Local energies for the five-state quantum Potts model on a square

The bonds ⟨ij⟩ are 1–2, 1–4, 2–3, 3–4. Each site has one of five colours. A bond with equal colours has energy J, and each change of one site's colour has amplitude −h. Enclose the lowest eigenvalue E₀ for
  (a) J = 4; h = 1
  (b) J = −2; h = 1

Bounds are rounded outwards (lower ones down, upper ones up). Percentages come from the rounded numbers as printed.

(a) No off-diagonal element is positive, so by Perron–Frobenius some ground state is nonnegative and has every symmetry. Up to the site permutations (1 2 3 4) and (1 3), and renaming the colours, the amplitudes (with their weights) are ψ₁ on AAAA (5), ψ₂ on AAAB (80), ψ₃ on AABB (40), ψ₄ on AABC (240), ψ₅ on ABAB (20), ψ₆ on ABAC (120), ψ₇ on ABCD (120). The weight w counts the configurations that share an amplitude. H is symmetric for the squared norm Σ wψ², and ⟨H⟩ = Σ wψ(Hψ)/Σ wψ². On the amplitudes, H acts as
  (Hψ)₁ = 16ψ₁ − 16ψ₂
  (Hψ)₂ = −ψ₁ + 5ψ₂ − 2ψ₃ − 6ψ₄ − ψ₅ − 3ψ₆
  (Hψ)₃ = −4ψ₂ + 8ψ₃ − 12ψ₄
  (Hψ)₄ = −2ψ₂ − 2ψ₃ − 2ψ₄ − 2ψ₆ − 4ψ₇
  (Hψ)₅ = −4ψ₂ − 12ψ₆
  (Hψ)₆ = −2ψ₂ − 4ψ₄ − 2ψ₅ − 4ψ₆ − 4ψ₇
  (Hψ)₇ = −8ψ₄ − 4ψ₆ − 4ψ₇
The row sums are 0, −8, −8, −12, −16, −16, −16, so E₀ ≥ −16 (Gershgorin).

For any positive ψ, the lowest level is a weighted average of the entry-by-entry ratios Hψ/ψ, as the overlap of ψ with that nonnegative ground state shows. So the least ratio is a lower bound (Barta), while ⟨H⟩ is an upper bound. ψ = (2, 3, 3, 4, 6, 6, 6) gives Hψ = (−16, −41, −36, −56, −84, −82, −80), with ratios of about −8, −13.67, −12, −14, −14, −13.67, −13.33. The least gives E₀ ≥ −14, and ⟨H⟩ = (−160 − 9840 − 4320 − 53760 − 10080 − 59040 − 57600)/(20 + 720 + 360 + 3840 + 720 + 4320 + 4320) = −1948/143 ≤ −13.6223.

ψ = (11, 20, 19, 27, 41, 40, 39) gives Hψ = (−144, −272, −252, −368, −560, −546, −532), with ratios of about −13.09, −13.6, −13.26, −13.63, −13.66, −13.65, −13.64. The least gives E₀ ≥ −560/41 ≥ −13.6586, and ⟨H⟩ = (−7920 − 435200 − 191520 − 2384640 − 459200 − 2620800 − 2489760)/(605 + 32000 + 14440 + 174960 + 33620 + 192000 + 182520) ≤ −13.6302.

Hence −13.6586 ≤ E₀ ≤ −13.6302, a gap of 0.21% of the trial energy's depth below the best unsymmetrized configuration (at 0). Numerically (uncertified) E₀ ≈ −13.6305, so the lower bound has 99% of the slack.

(b) Now
  (Hψ)₁ = −8ψ₁ − 16ψ₂
  (Hψ)₂ = −ψ₁ − 7ψ₂ − 2ψ₃ − 6ψ₄ − ψ₅ − 3ψ₆
  (Hψ)₃ = −4ψ₂ − 4ψ₃ − 12ψ₄
  (Hψ)₄ = −2ψ₂ − 2ψ₃ − 8ψ₄ − 2ψ₆ − 4ψ₇
  (Hψ)₅ = −4ψ₂ − 12ψ₆
  (Hψ)₆ = −2ψ₂ − 4ψ₄ − 2ψ₅ − 4ψ₆ − 4ψ₇
  (Hψ)₇ = −8ψ₄ − 4ψ₆ − 4ψ₇
The row sums are −24, −20, −20, −18, −16, −16, −16, so E₀ ≥ −24.

ψ = (6, 4, 4, 3, 3, 3, 3) gives Hψ = (−112, −72, −68, −58, −52, −50, −48), with ratios of about −18.67, −18, −17, −19.33, −17.33, −16.67, −16. The least gives E₀ ≥ −58/3 ≥ −19.3334, and ⟨H⟩ = (−3360 − 23040 − 10880 − 41760 − 3120 − 18000 − 17280)/(180 + 1280 + 640 + 2160 + 180 + 1080 + 1080) = −2936/165 ≤ −17.7939.

ψ = (16, 10, 10, 8, 7, 7, 7) gives Hψ = (−288, −182, −176, −146, −124, −122, −120), with ratios of about −18, −18.2, −17.6, −18.25, −17.71, −17.43, −17.14. The least gives E₀ ≥ −73/4 = −18.25, and ⟨H⟩ = (−23040 − 145600 − 70400 − 280320 − 17360 − 102480 − 100800)/(1280 + 8000 + 4000 + 15360 + 980 + 5880 + 5880) ≤ −17.8830.

ψ = (89, 55, 53, 43, 37, 36, 35) gives Hψ = (−1592, −983, −948, −772, −652, −640, −628), with ratios of about −17.89, −17.87, −17.89, −17.95, −17.62, −17.78, −17.94. The least gives E₀ ≥ −772/43 ≥ −17.9535, and ⟨H⟩ = (−708440 − 4325200 − 2009760 − 7967040 − 482480 − 2764800 − 2637600)/(39605 + 242000 + 112360 + 443760 + 27380 + 155520 + 147000) ≤ −17.8955.

Hence −17.9535 ≤ E₀ ≤ −17.8955, a gap of 0.59% of the trial energy's depth below the best unsymmetrized configuration (at −8). Numerically E₀ ≈ −17.8960, so the lower bound has over 99% of the slack.